Error bounds on the dipole moment μ_z of H₂CCN

H₂CCN is planar (yz), with C–C′–N in that order along the twofold axis z. It has C–H = 1.09 Å, C–C′ = 1.39 Å, C′–N = 1.17 Å and ∠HCC′ = 120°. Ĥ is the Coulomb Hamiltonian of 9 electrons (12 more are frozen) in 9 orbitals: 1b₂² 7a₁² 1b₁² 2b₂² 2b₁¹ of Hartree–Fock (ROHF) in cc-pVDZ, and the lowest 4 of the 6 virtual combinations closest to the STO-3G space. Its rounded integrals define a finite-basis problem, not the continuum one. Energies are in mEh, with totals counted from E(ROHF) = −131.303 Eh. The spin-averaged Fock levels are 1b₂ −653 (50% on C), 7a₁ −565 (88% on N), 1b₁ −499, 2b₂ −464 (52% on N), 2b₁ −172 (86% on C), 3b₂ 284 (46% on C′), 3b₁ 367 (52% on C′), 8a₁ 529 (41% on C) and 9a₁ 620 (43% on C). Percentages are uncertified weights of orbitals on sets of like atoms and, below, of vectors in excitations i → a of the ROHF determinant (only the largest are listed).

ψ is the lowest of 2212 ²B₁ states (in C₂v), and A is the dipole moment μ_z, Σqz over all charges q, about the centre of nuclear charge (in D). Operators are projected on these states. Enclose ⟨A⟩ in ψ from the means E, a and standard deviations σ, Δ of Ĥ, A in trial states φ: configuration interaction with at most a given number of unpaired electrons, the seniority. A sharp floor under the second level may be used. Bounds are rounded outwards. Widths are taken from the printed bounds; other table entries, intermediate steps and diagnostics use unrounded values.

As an exception, ratios quoted in the text come from the printed numbers. Bounds on sin θ are rounded up, and the worst-case cos θ down.

The one-electron matrix of A has the rounded eigenvalues −7.21, −6.46, −6.2, −0.94, −0.31, 1.46, 5.86, 7.22, 8.13, and the frozen electrons add 6.51. Filling the unrounded ones from either end with 5 up spins and 4 down spins gives A₋ = −35.5 ≤ A ≤ A₊ = 51.6. Shell by shell, ROHF gives 6.513 (frozen electrons) + 2×5.973 (1b₂) − 2×6.850 (7a₁) − 2×3.360 (1b₁) − 2×3.058 (2b₂) + 4.270 (2b₁) ≈ −3.81. The determinant's Δ² = 2×3.25² (2b₂ → 3b₂) + 2.99² (2b₁ → 3b₁) + 2.81² (1b₁ → 2b₁) + 2×1.95² (1b₁ → 3b₁) + 2×1.32² (7a₁ → 8a₁) + 2×1.13² (7a₁ → 9a₁) + … ≈ 7.26², and its σ² = 343² is 31% 1b₁ 2b₂ → 3b₂ 3b₁, 15% 1b₁² → 3b₁² and 15% 2b₂² → 3b₂². The second ²B₁ level (61% 1b₁ → 2b₁), rounded down, is β = 108. A verified Cholesky factorization of Ĥ − β plus a rank-one term proves that only ψ lies below it (this step needs the whole matrix, and is not timed below).

Write ψ = φ cos θ + χ sin θ, with χ ⊥ φ. Any admixture of levels above β adds to the spread of φ's energy, so (Temple, Eckart) tan θ ≤ σ/(β − E), which for seniority 3 is 168.7/(108 + 65.0): at worst, sin θ = 0.699 and cos θ = 0.7151. If B ⪰ 0 has mean b in φ, Cauchy–Schwarz gives ⟨B⟩ ≥ ⟨ψ|B|φ⟩²/b ≥ (b cos θ − Δ sin θ)²/b for a positive bracket (Weinhold). Here a = −3.37 and Δ = 6.104. For B = A + 35.5 the bracket is 32.13×0.7151 − 6.104×0.699 = 18.71, so ⟨A⟩ ≥ −35.5 + 18.71²/32.13 ≈ −25. For B = 51.6 − A the bracket is 54.97×0.7151 − 6.104×0.699 = 35.04, so ⟨A⟩ ≤ 51.6 − 35.04²/54.97 ≈ 30.

The same steps for each trial state, with the milliseconds taken to find it, give:
φ | dimension | ms | E | σ | a | Δ | sin θ ≤ | lower | upper
ROHF | 1 | <0.1 | 0.0 | 343 | −3.81 | 7.26 | 0.954 | −35.3 | 49.9
seniority 1 | 210 | 1 | −47.1 | 215 | −3.68 | 6.45 | 0.812 | −29.9 | 38.4
seniority 3 | 970 | 59 | −65.0 | 169 | −3.37 | 6.10 | 0.699 | −24.6 | 29.2
seniority 5 | 1960 | 500 | −87.9 | 23.0 | −3.37 | 5.78 | 0.117 | −5.2 | −1.2

Every interval contains the ROHF value, −3.81, so the direction of the correlation shift is not decided. ⟨A⟩ is negative, as seniority 5 is the first to prove. The width at seniority 5 is 9.1 times 0.439, the distance from ROHF's −3.808 to the uncertified true −3.369.

Diagonalization (uncertified) gives E₀ = −88.14 and ⟨A⟩ = −3.369, and locates the slack. For some of the trial states, the table compares the bound on sin θ that an exact E₀ would allow with the true value, and then shows what the error χ is made of and how much it changes ⟨A⟩:
φ | E − E₀ | Eckart's √((E − E₀)/(β − E₀)) | true sin θ | χ | unsigned cosine of χ and (A − a)φ | linear term, sin 2θ ⟨χ, Aφ⟩ | ⟨A⟩ − a
seniority 3 | 23 | 0.35 | 0.15 | 90% doubles | 0.031 | −0.056 | −0.0032
seniority 5 | 0.24 | 0.036 | 0.011 | 71% triples | 0.018 | 0.0023 | 0.0030

At seniority 5, the bound on sin θ is 11 times the truth: it allows for an error only 196 above E₀, while the root-mean-square excitation is 2050. For seniority 5, (A − a)φ is 88% singles and χ mainly triples, and taking the two as parallel overstates the linear term 56-fold.

With seniority 5's sin θ ≤ 0.117, other observables are bounded too:
observable | range | ROHF | a | Δ | lower | upper
electric field gradient at N, Σq(3x² − r²)/r⁵ over all other charges q, about that nucleus (in a.u.) | [−5.19, 4.75] | 0.46 | 0.42 | 2.04 | −0.12 | 0.94
quadrupole moment Θ_xx, ½Σq(3x² − r²) over all charges q, about the centre of nuclear charge (in ea₀²) | [−19.3, 17.3] | −0.5 | −0.5 | 3.06 | −1.5 | 0.5

Varying C′–N, with new orbitals, seniority 5 gives:
C′–N | β − E | σ | sin θ ≤ | range | a | Δ | lower | upper
1.00 Å | 285 | 12.5 | 0.0439 | [−32.4, 52.1] | −3.2 | 5.25 | −3.8 | −2.6
1.17 Å | 196 | 23.0 | 0.117 | [−35.5, 51.6] | −3.4 | 5.78 | −5.2 | −1.2
1.90 Å | 105 | 37.3 | 0.336 | [−51, 53] | −3 | 7.09 | −13 | 9